Lehmann's bounds on two ¹Σ⁺ levels of BeLi⁵⁺ at R = 1.25 bohr

Two electrons move in the continuum around fixed nuclei: Be and Li are a distance R apart, where R = 1.25. In atomic units Ĥ = h₁ + h₂ + 1/r₁₂, with h = −∇²/2 − 4/r_Be − 3/r_Li. Energies omit the nuclear repulsion, 12/1.25 = 9.6. The point group is C∞v, of whose rotations about the z axis only multiples of 45° are used to sort the states. In the sector ¹Σ⁺ (totally symmetric), the levels are E₀ ≤ E₁ ≤ …, with each multiplet counted once. Enclose the lowest few together.

Energy bounds are rounded outwards (lower ones and ρ down, upper ones up), and certified gaps are rounded up. The height above E₀ and its percentage come from the printed bounds.

The states of h below −1.22 are counted by the eigenvalues above 1 of its Birman–Schwinger kernel. Expanding that in 1300 Sturmians, with a bound on the rest, shows that eigenvalue number 30 is at most 0.974, so there are only 29: 9×σ + 6×π + 3×δ + φ. Gaussian orbitals |i⟩ approximate those, and 4×σ + 2×π more allow for correlation. Bounds on their residuals prove h ≥ Σ eᵢ|i⟩⟨i| − 1.22(1 − P), where P projects on all 37. These are the main ones used below, with their radius about the centre of charge, their mean inverse distance from each kind of centre (which shows where they sit) and their e:

orbital | √⟨r²⟩ | ⟨1/r_Be⟩ | ⟨1/r_Li⟩ | e
1σ | 0.662 | 3.91 | 0.86 | −10.462
2σ | 0.850 | 1.00 | 3.00 | −7.629
3σ | 1.16 | 1.19 | 1.23 | −3.605
4σ | 1.6 | 1.06 | 0.59 | −3.557
5σ | 1.9 | 0.61 | 0.89 | −2.874
6σ | 2.6 | 0.56 | 0.58 | −1.849

Without repulsion a configuration has its bare energy, the sum of its e. A state with an electron outside P is only known to lie above −10.462 − 1.22 = −11.682, a ceiling on every bound from these orbitals. Bazley's projection restores part of the repulsion: by Cauchy–Schwarz, 1/r₁₂ is at least the operator that is (Q r₁₂ Q)⁻¹ on a set Q of configurations and 0 elsewhere, so that replacement lowers every level.

Alone in Q, a configuration is lifted by 1/⟨r₁₂⟩, which is less than its true ⟨1/r₁₂⟩, while the others stay at their bare energies. The lowest few are:

sector | configuration | bare | ⟨r₁₂⟩ | bare + 1/⟨r₁₂⟩ | ⟨1/r₁₂⟩
¹Σ⁺ | (1σ)² | −10.462 − 10.462 = −20.924 | 0.5714 | −19.17 | 2.43
¹Σ⁺ | 1σ 2σ | −10.462 − 7.629 = −18.091 | 1.208 | −17.26 | 1.06
¹Σ⁺ | (2σ)² | −7.629 − 7.629 = −15.258 | 0.7529 | −13.93 | 1.87
¹Σ⁺ | 1σ 3σ | −10.462 − 3.605 = −14.067 | 1.214 | −13.24 | 1.19
¹Σ⁺ | 1σ 4σ | −10.462 − 3.557 = −14.019 | 1.370 | −13.29 | 1.02
¹Σ⁺ | 1σ 5σ | −10.462 − 2.874 = −13.336 | 2.083 | −12.86 | 0.602
¹Σ⁺ | 1σ 6σ | −10.462 − 1.849 = −12.311 | 2.564 | −11.92 | 0.547

That projection supplies a ρ ≤ Eₙ. Take the lowest n Ritz functions ψ of K correlated Gaussians, with upper bounds λ and residuals r = (Ĥ − λ)ψ. If their matrix of (Ĥ − x)(Ĥ − ρ) has k negative eigenvalues, then at least k levels lie between x and ρ, so Eₙ₋ₖ > x. That is Lehmann's bound. Even with half its kinetic energy, h is certified to stay above −19.8. So with T the electrons' kinetic energy and any s > 0, Ĥ + c ≥ (T + s)/2 for c = 39.6 + s/2. Dividing the product by Ĥ + c gives a weighted bound, in which (ρ + c)μ takes the place of ‖r‖² when x is near λ, for a certified μ ≥ 2⟨r|(T + s)⁻¹|r⟩. For comparison, "one by one" estimates the gap from applying that to single functions from the top down, each taking as its ρ the better of the result for the level above and Bazley's bound on it.

¹Σ⁺ has 13·14/2 (σ⊗σ) + 8·9/2 (π⊗π) + 3·4/2 (δ⊗δ) + 1·2/2 (φ⊗φ) = 134 configurations. With Q made from the lowest orbitals:

orbitals | size of Q | E₀ ≥ | E₁ ≥ | E₂ ≥
1 | 1 | −19.175 | −18.091 | −15.258
2 | 3 | −19.138 | −17.195 | −14.067
4 | 4 | −19.132 | −17.195 | −14.067
5 | 7 | −19.115 | −17.165 | −14.019
7 | 16 | −19.077 | −17.150 | −13.810
13 | 22 | −19.073 | −17.148 | −13.803
18 | 47 | −19.060 | −17.141 | −13.792
29 | 73 | −19.055 | −17.137 | −13.782
33 | 101 | −18.982 | −17.108 | −13.723
37 | 134 | −18.883 | −17.070 | −13.643

Take n = 2, ρ = −13.643, s = 10 and c = 44.6. In brackets is each Ritz value's gap to its weighted lower bound, with both rounded outwards:

K | λ₀ | λ₁ | seconds
8 | −18.577 (1.545) | −16.832 (2.831) | 0.4
16 | −18.681 (0.319) | −16.966 (0.644) | 0.9
32 | −18.700 (0.055) | −16.997 (0.118) | 1.6
64 | −18.7036 (0.0051) | −17.002 (0.013) | 4.1
128 | −18.70395 (0.00040) | −17.0031 (0.0012) | 11
256 | −18.703978 (0.000044) | −17.003215 (0.000091) | 38

At K = 256, the certified gaps compare with the estimates from the matrix's diagonal alone:

level | ‖r‖²/(ρ − λ) | unweighted gap | μ(ρ + c)/(ρ − λ) | weighted gap | one by one
E₀ | 1.34/5.060978 ≈ 0.26 | 0.27 | 7.04×10⁻⁶·30.957/5.060978 ≈ 4.3×10⁻⁵ | 0.000044 | 0.00011
E₁ | 1.33/3.360215 ≈ 0.40 | 0.40 | 9.83×10⁻⁶·30.957/3.360215 ≈ 9.1×10⁻⁵ | 0.000091 | 9.1×10⁻⁵

level | leading configurations (uncertified) | best enclosure | height above E₀
E₀ | (1σ)² 93%, 1σ 2σ 5% | [−18.704022, −18.703978] | —
E₁ | 1σ 2σ 93% | [−17.003306, −17.003215] | [1.700672, 1.700807] (±0.0040%)